A one-dimensional cluster A₃B₂ with contact forces

The real line holds three bosons A of mass 2 and two bosons B of mass 1. H = Σpᵢ²/2mᵢ + Σgᵢⱼδ(xᵢ − xⱼ) over ten pairs (ħ = 1), where g(AA) = −1, g(AB) = −2 and g(BB) = −2. Is A₃B₂ stable, and where is the bottom E of its spectrum?

Decimal bounds, including those on the margin of stability, are rounded outwards (lower ones down, upper ones up). Percentages come from the printed bounds.

A pair of reduced mass μ has the cusp exp(−κ|x|), with κ = −μg: κ(AA) = 1 × 1 = 1, κ(AB) = 2 × 2/3 = 4/3 and κ(BB) = 2 × 1/2 = 1. So A₂ is bound at −½ × 1 × 1 = −1/2, AB is bound at −½ × 4/3 × 2 = −4/3 and B₂ is bound at −½ × 1 × 2 = −1.

Hall–Post: the internal kinetic energy is the sum of the pairs' relative ones with weights (mᵢ + mⱼ)/8, and each weight divides that pair's energy. That gives E ≥ −3 × (1/2)/(1/2) − 6 × (4/3)/(3/8) − 1/(1/4) = −85/3 ≥ −28.3334.

Barta: E is at least the least Hψ/ψ of any positive ψ. The product ψ of the ten cusps cancels every δ, and decays in each gap at the rate a = Σκ of the pairs spanning it. With vᵢ = −∂ᵢ ln ψ/mᵢ, the six orderings up to reflection have
ordering | a | v | Hψ/ψ = −Σ½mv² | probability
AAABB | 14/3, 22/3, 8, 5 | −7/3, −4/3, −1/3, 3, 5 | −49/9 − 16/9 − 1/9 − 9/2 − 25/2 = −73/3 | 0.1735
AABAB | 14/3, 22/3, 7, 5 | −7/3, −4/3, 1/3, 1, 5 | −49/9 − 16/9 − 1/18 − 1 − 25/2 = −187/9 | 0.1982
AABBA | 14/3, 22/3, 7, 14/3 | −7/3, −4/3, 1/3, 7/3, 7/3 | −49/9 − 16/9 − 1/18 − 49/18 − 49/9 = −139/9 | 0.2124
ABAAB | 14/3, 7, 7, 5 | −7/3, −7/3, 0, 1, 5 | −49/9 − 49/18 − 1 − 25/2 = −65/3 | 0.2077
ABABA | 14/3, 7, 7, 14/3 | −7/3, −7/3, 0, 7/3, 7/3 | −49/9 − 49/18 − 49/18 − 49/9 = −49/3 | 0.1113
BAAAB | 5, 7, 7, 5 | −5, −1, 0, 1, 5 | −25/2 − 1 − 1 − 25/2 = −27 | 0.0969
The least value, in BAAAB, proves E ≥ −27. The probabilities go as 1/Πa, halved for ABABA and BAAAB with no separate mirror image, and averaging with their unrounded values gives E ≤ −20.5548.

The v need not be a gradient. Squaring ∂ᵢ + mᵢvᵢ proves E ≥ −max Σ½mv² whenever the separation speeds of two neighbours, before and after their exchange, add up to at least −2g: 2 for AA, 4 for AB and 4 for BB. The optimum rounds to this, with v reversed and negated in mirror images.
ordering | v | Σ½mv²
AAABB | −2.22, −1.22, −0.22, 2.67, 4.67 | 20.9341
AABAB | −2.44, −1.44, 0.31, 1.42, 4.65 | 20.9029
AABBA | −2.62, −1.62, 0.23, 2.23, 3 | 21.0017
ABAAB | −2.68, −2.03, 0.22, 1.22, 4.52 | 20.99485
ABABA | −2.85, −2.15, 0, 2.15, 2.85 | 20.8675
BAAAB | −4.35, −1, 0, 1, 4.35 | 20.9225
In ABAAB, for instance, AB has 0.65 + 3.35 = 4 with BAAAB, BA has 2.25 + 1.75 = 4 with AABAB, AA has 2 × 1 = 2 and AB has 3.3 + 0.7 = 4 with ABABA. Hence E ≥ −21.0017.

For an upper bound, let the rate in a gap depend freely on the two groups that it separates: a = 5.1 for A–A₂B₂, 4.7 for B–A₃B, 7.6 for A₂–AB₂, 7.2 for AB–A₂B and 7.6 for B₂–A₃.
ordering | probability | v | Σ½mv² | contacts Σga
AAABB | 0.1901 | −2.55, −1.25, 0, 2.9, 4.7 | 23.32 | −5.1 − 7.6 − 15.2 − 9.4 = −37.3
AABAB | 0.2007 | −2.55, −1.25, 0.4, 1.25, 4.7 | 20.75 | −5.1 − 15.2 − 14.4 − 9.4 = −44.1
AABBA | 0.1849 | −2.55, −1.25, 0.4, 2.1, 2.55 | 16.85 | −5.1 − 15.2 − 14.4 − 10.2 = −44.9
ABAAB | 0.2118 | −2.55, −2.1, 0, 1.25, 4.7 | 21.32 | −10.2 − 14.4 − 7.2 − 9.4 = −41.2
ABABA | 0.0976 | −2.55, −2.1, 0, 2.1, 2.55 | 17.42 | −10.2 − 14.4 − 14.4 − 10.2 = −49.2
BAAAB | 0.1149 | −4.7, −1.25, 0, 1.25, 4.7 | 25.22 | −9.4 − 7.2 − 7.2 − 9.4 = −33.2
The unrounded entries give E ≤ −20.7615, and sums of 3, 8 and 24 such functions, with identical particles told apart and then symmetrized, give −20.7915, −20.8156 and −20.8266 (3.8 s).

Against E ≤ −20.8266, relative gaps are 36% for Hall–Post, 30% for Barta and 0.57% for the unrounded v, whose bound is −20.9443 (20 ms). Uncertified, the optimum's multipliers (and the trial state) give probability 0.215 (0.213) to ABAAB, 0.203 (0.203) to AABAB and 0.207 (0.198) to AAABB, the trial state's three likeliest orderings, while ⟨δ⟩ is 2.45 (2.50) for AA, 2.50 (2.47) for AB and 2.27 (2.23) for BB.

The same bound on the fragments gives thresholds of at least −11.3904 for A + A₂B₂, at least −9.1142 for B + A₃B, at least −5.5497 for AB + A₂B, at least −5.3890 for A₂ + AB₂ and −3 for B₂ + A₃. So A₃B₂ is stable, by at least 9.4362, or about 45% of |E|.